Temple and Schur bounds for Fe₄ as a sulfide-bridged cubane

Sites 1, 4 are Fe³⁺ (s = 5/2); sites 2, 3 are Fe²⁺ (s = 2). H = Σ J Sᵢ·Sⱼ over 6 bonds (model values, cm⁻¹):
J = 300 on 1–4
J = 280 on 1–2
J = 250 on 1–3, 3–4
J = 220 on 2–4
J = 100 on 2–3
Bound E(S), the lowest energy of total spin S, and find the ground state's spin.

Bounds are rounded outwards (lower ones down, upper ones up), and the squared elements w and the terms of Schur's sum are rounded up. Errors and differences come from the printed numbers.

With S(…) summing spins, H is H₀ = 300 S₁·S₄ + 100 S₂·S₃ + 250 S(1,4)·S(2,3) plus V = 30 S₁·S₂ − 30 S₂·S₄. If S(1,4) and S(2,3) have spins a and b, H₀ has Kambe's levels ε = 25 a(a+1) − 75 b(b+1) + 125 S(S+1) − 3225. Piece by piece,
  30 S₁·S₂ ≥ −30×2×(5/2 + 1) = −210
  −30 S₂·S₄ ≥ −30×2×(5/2) = −150
So V ≥ −210 − 150 = −360.

By Weyl, a sector's nth level is at least its nth ε − 360; ρ is this bound for n = 2. Its first Kambe state has ⟨H⟩ = η ≥ E, where each bond of V adds J × projection factors × the dot product of the groups it joins. V's squared elements w to other states follow from 6j symbols, and only nonzero ones are listed. Temple gives E ≥ η − Σw/(ρ − η) if η < ρ. The Schur complement gives E ≥ L if L < ρ and Σ w/(ε − 360 − L) ≤ η − L.

S = 0, 5 multiplets: (a, b) = (4, 4) at ε = −4225, (3, 3) at −3825, (2, 2) at −3525, (1, 1) at −3325, …
  η = −4225 + 30×(1/2)×(1/2)×(−20) − 30×(1/2)×(1/2)×(−20) = −4225, and ρ = −4185.
  To (3, 3) at −3825: w = (30 + 30)²×20/7 < 10286
  Temple: E ≥ −4225 − 10286/40 ≥ −4482.2.
  Schur: L = −4308.4 works, as 10286/123.4 ≤ 83.36 ≤ 83.4.

S = 1, 13 multiplets: (a, b) = (3, 4) at ε = −4175, (4, 4) at −3975, (2, 3) at −3725, (5, 4) at −3725, …
  η = −4175 + 30×(1/2)×(1/2)×(−15) − 30×(1/2)×(1/2)×(−15) = −4175, and ρ = −4335.
  To (4, 4) at −3975: w = (30 + 30)²×25/36 = 2500
  To (2, 3) at −3725: w = (30 + 30)²×729/196 < 13390
  To (4, 3) at −3375: w = (30 + 30)²×5/1764 < 10.21
  Temple fails, as η ≥ ρ.
  Schur: L = −4354.3 works, as 2500/19.3 + 13390/269.3 + 10.21/619.3 ≤ 129.54 + 49.73 + 0.02 = 179.29 ≤ 179.3.

S = 2, 18 multiplets: (a, b) = (2, 4) at ε = −3825, (3, 4) at −3675, (4, 4) at −3475, (1, 3) at −3325, …
  η = −3825 + 30×(1/2)×(1/2)×(−10) − 30×(1/2)×(1/2)×(−10) = −3825, and ρ = −4035.
  To (3, 4) at −3675: w = (30 + 30)²×135/56 < 8679
  To (1, 3) at −3325: w = (30 + 30)²×144/35 < 14812
  To (3, 3) at −3075: w = (30 + 30)²×81/1960 < 148.8
  Temple fails, as η ≥ ρ.
  Schur: L = −4075.9 works, as 8679/40.9 + 14812/390.9 + 148.8/640.9 ≤ 212.21 + 37.9 + 0.24 = 250.35 ≤ 250.9.

Diagonalization certifies −4251.399 ≤ E(0) ≤ −4251.398. Errors from that upper end, relative to η − E ≈ −4225 + 4251.398 = 26.398, with Schur and Ritz keeping the lowest Kambe states exactly:
  Weyl: ≥ −4585 (1264%)
  Temple: ≥ −4482.2 (874%)
  1 state: ≥ −4308.4 (216%), ≤ −4225 (100%)
  2 states: ≥ −4253.6 (8.3%), ≤ −4249.2 (8.3%)
  3 states: ≥ −4251.487 (0.34%), ≤ −4251.25 (0.56%)
  4 states: ≥ −4251.405 (0.027%), ≤ −4251.388 (0.038%)

For other spins Weyl gives E(3) ≥ −3535 from (1, 4), E(4) ≥ −2585 from (0, 4), E(5) ≥ −1285 from (1, 4), and no less for the rest. That leaves S = 0 and 1 open. With every sector diagonalized, E(0) ≤ −4251.398 and any other spin has E ≥ −4216.98, so 0 is lowest, by at least 34.418 cm⁻¹.